Bounds along a uniform stretch of He₃H⁵⁺ (regular tetrahedron)

Two electrons move in the continuum around fixed nuclei: He(1), He(2), He(3) and H form a regular tetrahedron of edge R. In atomic units Ĥ = h₁ + h₂ + 1/r₁₂ + 18/R, with h = −∇²/2 − 2/r_He(1) − 2/r_He(2) − 2/r_He(3) − 1/r_H, and the last term of Ĥ is the Coulomb energy among the centres. The point group is C3v, with He(1) at (0.29, 0.50, −0.12)R, He(2) at (0.29, −0.50, −0.12)R, He(3) at (−0.58, 0, −0.12)R and H at (0, 0, 0.70)R. Enclose the lowest singlet and triplet at R = 0.8, 1.25 and 2.5, and the two-electron levels between those sizes.

Bounds are rounded outwards (lower ones down, upper ones up), with a²L rounded down and the tangents' coefficients up. Gaps come from the printed numbers.

Certified lower bounds on the lowest few levels of h are:

R | 1a₁ | 1e | 2a₁ | 3a₁
0.8 | −9.282 | −5.645 | −4.932 | −3.613
1.25 | −6.886 | −5.057 | −4.171 | −3.017
2.5 | −4.257 | −3.926 | −2.909 | −2.444

The electrons' repulsion is positive, so filling those levels gives a lower bound, called bare. Bazley's bound restores part of the repulsion, by the Cauchy–Schwarz inequality 1/r₁₂ ≥ (Q r₁₂ Q)⁻¹ on a set Q of orbital pairs. Correlated Gaussians give the upper bound. If that lies below Bazley's bound ρ on the next level of the same symmetry (or a later one, if several are treated together), their residual, weighted by the inverse kinetic energy, gives a third lower bound (Temple and Lehmann). The lowest singlet has no node and so is totally symmetric, while for other spins the lower bounds are taken over every symmetry and Gaussians are tried in the likeliest. The leading configurations' weights are uncertified. These first tables omit the Coulomb energy among the centres, and give in brackets the gap to the upper bound as a share of the trial function's mean electron repulsion W.

R | lowest singlet found | W | bare | Bazley | ρ | best enclosure
0.8 | ¹A₁ (1a₁)² 99% | 1.467 | −18.564 | −17.130 (7.8%) | −13.104 | [−17.0161076, −17.0160881] (0.0013%)
1.25 | ¹A₁ (1a₁)² 98% | 1.048 | −13.772 | −12.708 (5.7%) | −10.179 | [−12.6483989, −12.6483737] (0.0024%)
2.5 | ¹A₁ (1a₁)² 89%, (1e)² 9% | 0.499 | −8.514 | −7.948 (3.9%) | −6.958 | [−7.9283711, −7.9282988] (0.014%)

R | lowest triplet found | W | bare | Bazley | ρ | best enclosure
0.8 | ³E 1a₁ 1e over 99% | 0.974 | −14.927 | −13.966 (4.2%) | −11.419 | [−13.925145, −13.924876] (0.028%)
1.25 | ³E 1a₁ 1e over 99% | 0.757 | −11.943 | −11.190 (3.3%) | −9.034 | [−11.165466, −11.165336] (0.017%)
2.5 | ³E 1a₁ 1e over 99% | 0.427 | −8.183 | −7.751 (3.5%) | −6.398 | [−7.7362921, −7.7361925] (0.023%)

R | triplet − singlet with Bazley's bounds | with the best
0.8 | [3.0500881, 3.205124] | [3.0909431, 3.0912316]
1.25 | [1.4583737, 1.542664] | [1.4829077, 1.4830629]
2.5 | [0.1772988, 0.2118075] | [0.1920067, 0.1921786]

Scaling lengths by R turns R²Ĥ into a kinetic energy plus R times a fixed potential, so for the total energy R²E is concave. At each size a, adding the centres' unrounded energy gives totals L ≤ E ≤ U. Chords of a²L bound R²E from below, and the trial function, of kinetic energy T, gives the tangent a²T + a(U − T)R from above. U is raised by 0.0001, which covers the rounding of T for R ≥ a/2.

a | singlet [L, U] | T | a²L | tangent | halfway to the next size
0.8 | [5.4838, 5.4841] | 6.2109 | 3.5096 | 3.9750 − 0.5814R | E(1.025) ∈ [2.97, 3.20]
1.25 | [1.7516, 1.7518] | 3.9525 | 2.7368 | 6.1758 − 2.7508R | E(1.875) ∈ [−0.26, 0.29]
2.5 | [−0.7284, −0.7281] | 3.1238 | −4.5525 | 19.5238 − 9.6297R | —

a | triplet [L, U] | T | a²L | tangent | halfway to the next size
0.8 | [8.5748, 8.5753] | 7.4286 | 5.4878 | 4.7544 + 0.9174R | E(1.025) ∈ [5.01, 5.38]
1.25 | [3.2345, 3.2348] | 5.3601 | 5.0539 | 8.3752 − 2.6566R | E(1.875) ∈ [0.24, 0.97]
2.5 | [−0.5363, −0.5360] | 3.8149 | −3.3519 | 23.8432 − 10.8772R | —